Exactly solvable pieces for the SU(4) Heisenberg model on the frustrated bilayer square-octagon lattice, J = (1, 3/4, 1/4, 1, 1)

SU(4) spins, each with four colours, sit on the infinite frustrated bilayer square-octagon lattice. Its 2D cell has eight sites (A1 to A8), and A5(0,−1) is A5 shifted by (0,−1) cells. Each cell's 28 bonds form five symmetry classes:
class 1, J₁ = 1: A1–A2, A1–A8, A2–A5, A3–A4, A3–A7, A4–A6, A5–A8, A6–A7 (in a layer, making squares)
class 2, J₂ = 3/4: A1–A5(0,−1), A2–A8(−1,0), A3–A6(−1,0), A4–A7(0,1) (in a layer, making dimers)
class 3, J₃ = 1/4: A1–A7, A2–A3, A4–A5, A6–A8 (rungs, making dimers)
class 4, J₄ = 1: A1–A3, A1–A6, A2–A4, A2–A7, A3–A5, A4–A8, A5–A6, A7–A8 (diagonals between the layers, making squares)
class 5, J₅ = 1: A1–A4(0,−1), A2–A6(−1,0), A3–A8(−1,0), A5–A7(0,1) (diagonals between the layers, making dimers)
H = Σ J Pᵢⱼ counts each bond once, and Pᵢⱼ swaps two sites' colours. Bound the ground-state energy per site, e.

Decimal bounds are rounded outwards (lower ones down, upper ones up). Gaps and percentages come from the printed numbers.

Let pₖ be the mean of ⟨P⟩ over class k. The classes have 1, 1/2, 1/2, 1 and 1/2 bonds per site, so e = p₁ + (3/8)p₂ + (1/8)p₃ + p₄ + (1/2)p₅. An operator inequality on a small piece, averaged over its symmetry copies, constrains p₁, p₂, p₃, p₄ and p₅ in any state. Minimizing e under such constraints gives a lower bound. A piece's sites are numbered as listed. The sum C of all swaps within a set equals Σ (column − row) over the boxes of its Young diagram, which has at most four rows, and subsets' diagrams combine by the Littlewood–Richardson rule. Diagrams are given by row lengths, in the order of the C terms.

Single bonds allow −1 ≤ p₁, p₂, p₃, p₄, p₅ ≤ 1, so e ≥ −3, with the optimum p = (−1, −1, −1, −1, −1).

Stars.
(a) On the six-arm star {A1, A2, A3, A6, A7, A8, A4(0,−1)}, P₁₂+P₁₃+P₁₄+P₁₅+P₁₆+P₁₇ = C(1…7) − C(2…7) has minimum −3, at [2³,1] [2³] (C = −6, −3), [3,2,1,1] [3,2,1] (C = −3, 0) and [4,1³] [4,1,1] (C = 0, 3), and next −2. Its bonds 1–2, 1–6 (class 1), 1–5 (class 3), 1–3, 1–4 (class 4) and 1–7 (class 5) give 2p₁ + p₃ + 2p₄ + p₅ ≥ −3, which the last optimum's −6 violates.
(b) The six-arm star {A1, A2, A3, A6, A8, A4(0,−1), A5(0,−1)} has the levels of (a). Its bonds 1–2, 1–5 (class 1), 1–7 (class 2), 1–3, 1–4 (class 4) and 1–6 (class 5) give 2p₁ + p₂ + 2p₄ + p₅ ≥ −3, which the last optimum's −6 violates.
By (a) and (b), e = (1/8)(2p₁ + p₃ + 2p₄ + p₅) + (3/8)(2p₁ + p₂ + 2p₄ + p₅) ≥ −3/8 − 9/8 = −3/2, now at p = (0, 0, 0, −1, −1).

Simplices gain nothing, as p = (0, 0, 0, −1, −1) still satisfies both inequalities kept for these pieces: p₂ + p₃ + p₅ ≥ −3, from equal weights on the triangle {A1, A7, A4(0,−1)}; and p₁ + p₃ + p₄ ≥ −3, from equal weights on the triangle {A1, A3, A7}.

Complete multipartite pieces.
(c) On the complete multipartite graph of 1 + 1 + 6 sites {A1, A7, A2, A3, A6, A8, A4(0,−1), A5(0,−1)}, the sum of the 13 swaps = C(1…8) − C(3…8) has minimum −5, at [2⁴] [2³] (C = −8, −3), [3,3,1,1] [3,3] (C = −2, 3), [4,2,1,1] [4,2] (C = 0, 5) and others, and next −4. Its four class-1, two class-2, one class-3, four class-4 and two class-5 bonds give 4p₁ + 2p₂ + p₃ + 4p₄ + 2p₅ ≥ −5, which the last optimum's −6 violates.
The new optimum also rests on a piece of an earlier kind.
(d) On the five-arm star {A1, A2, A3, A6, A8, A4(0,−1)}, P₁₂+P₁₃+P₁₄+P₁₅+P₁₆ = C(1…6) − C(2…6) has minimum −3, at [2,2,1,1] [2,2,1] (C = −5, −2) and [3,1³] [3,1,1] (C = −3, 0), and next −2, for example at [3,2,1] [3,2] (C = 0, 2). Its bonds 1–2, 1–5 (class 1), 1–3, 1–4 (class 4) and 1–6 (class 5) give 2p₁ + 2p₄ + p₅ ≥ −3, which the last optimum's −3 just meets.
By (d), (b) and (c), e = (1/8)(2p₁ + 2p₄ + p₅) + (1/8)(2p₁ + p₂ + 2p₄ + p₅) + (1/8)(4p₁ + 2p₂ + p₃ + 4p₄ + 2p₅) ≥ −3/8 − 3/8 − 5/8 = −11/8, now at p = (−1, 0, 1, 0, −1).

Pieces with weighted inner bonds gain nothing, as p = (−1, 0, 1, 0, −1) still satisfies all 297 inequalities kept for these pieces, which aren't listed here.

Trial states give upper bounds.
A group of n sites, antisymmetrized in n colours, has P = −1 inside. Between groups of n and m sites with s colours in common, ⟨P⟩ = s/(nm).
Colour {A1, A2, A3} with 1,2,3, {A4, A6, A8} with 1,2,4 and {A5, A7(0,1)} with 3,4, and repeat in every cell. Then p₁ = (2 × (−1) + 4 × 1/6 + 2 × 2/9)/8 = −1/9, p₂ = (2 × 1/6 + 2 × 2/9)/4 = 7/36, p₃ = (2 × (−1) + 2 × 1/6)/4 = −5/12, p₄ = (2 × (−1) + 4 × 1/6 + 2 × 2/9)/8 = −1/9 and p₅ = (−1 + 3 × 2/9)/4 = −1/12, so e ≤ −35/144 < −0.2430.
Colour {A1, A2, A3, A7} with 1,2,3,4 and {A4, A5, A6, A8} with 1,2,3,4, and repeat in every cell. Then p₁ = (4 × (−1) + 4 × 1/4)/8 = −3/8, p₂ = 1/4, p₃ = −1, p₄ = (4 × (−1) + 4 × 1/4)/8 = −3/8 and p₅ = 1/4, so e ≤ −21/32 = −0.65625.
Random colours have e = 3/4, and the second state gains 45/32 on that.

Each row keeps the pieces above it, except in the last column. Gaps run from the exact fractions above to the −21/32 of the second state, relative to that gain.
pieces added | inequalities kept for these pieces (the strongest for each left side) | e ≥ | gap | e ≥ from these and single bonds
single bonds | 10 | −3.0000 | 167% | −3.0000
stars | 56 | −1.5000 | 60% | −1.5000
simplices | 2 | −1.5000 | 60% | −3.0000
complete multipartite pieces | 17 | −1.3750 | 51% | −1.3750
pieces with weighted inner bonds | 297 | −1.3750 | 51% | −1.8000
The last column also rests on:
  4p₁ + 4p₄ ≥ −4, from equal weights on the complete bipartite graph of 2 + 4 sites {A1, A4, A2, A3, A6, A8}
  6p₁ − p₃ + 6p₄ ≥ −7, from weights 2 (1–3, 1–4, 1–5, 2–3, 2–4, 2–5) and −1 (1–2) on the 5-site piece {A1, A7, A2, A3, A6}
  4p₁ + 2p₂ − p₃ + 4p₄ + 2p₅ ≥ −7, from weights 2 (1–3, 1–4, 1–5, 2–3, 2–4, 2–5) and −1 (1–2) on the 5-site piece {A1, A7, A2, A3, A4(0,−1)}
  4p₁ + 2p₂ + 4p₃ + 4p₄ + 2p₅ ≥ −8, from weights 1 (1–2, 1–3, 1–4, 1–5, 1–6, 1–7, 1–8, 2–3, 2–4, 2–5, 2–6, 2–7, 2–8, 3–4, 5–6, 7–8) on the 8-site piece {A1, A7, A2, A3, A6, A8, A4(0,−1), A5(0,−1)}
  for complete multipartite pieces, e = (1/16)(−p₃) + (1/8)p₅ + (1/16)(4p₁ + 4p₄) + (3/16)(4p₁ + 2p₂ + p₃ + 4p₄ + 2p₅) ≥ −1/16 − 1/8 − 1/4 − 15/16 = −11/8
  for pieces with weighted inner bonds, e = (1/8)p₅ + (1/24)(6p₁ − p₃ + 6p₄) + (7/60)(4p₁ + 2p₂ − p₃ + 4p₄ + 2p₅) + (17/240)(4p₁ + 2p₂ + 4p₃ + 4p₄ + 2p₅) ≥ −1/8 − 7/24 − 49/60 − 17/30 = −9/5
Of the inequalities kept in all rows together, 362 aren't printed above, as no bound in the table needs them.

So −1.3750 ≤ e ≤ −0.6562. The second state leaves slack 7/4 in (d), 2 in (b) and 2 in (c). Multiplied by 1/8, 1/8 and 1/8, that is 30%, 35% and 35% of the gap of 23/32.

Varying J₄ alone also uses:
  2p₁ + p₂ + p₅ ≥ −3, from equal weights on the four-arm star {A1, A2, A8, A4(0,−1), A5(0,−1)}
  2p₁ + p₂ + p₃ + p₅ ≥ −3, from equal weights on the five-arm star {A1, A2, A7, A8, A4(0,−1), A5(0,−1)}
  8p₁ + p₂ + p₃ + 2p₄ + 4p₅ ≥ −11, from weights 4 (2–3, 2–4, 2–5) and 1 (1–2, 1–3, 1–4, 1–5) on the 5-site piece {A1, A7, A3, A6, A5(0,−1)}
The bound is then a broken line:
J₄ | optimal p | e ≥
0 to 1/12 | (−1, 0, 0, 1/2, −1) | −3/2 + (1/2)J₄
1/12 to 5/12 | (−11/12, −1/6, 0, 1/4, −1) | −71/48 + (1/4)J₄
5/12 to 1 | (−1, 0, 1, 0, −1) | −11/8
1 to 2 | (0, 0, 1, −1, −1) | −3/8 − J₄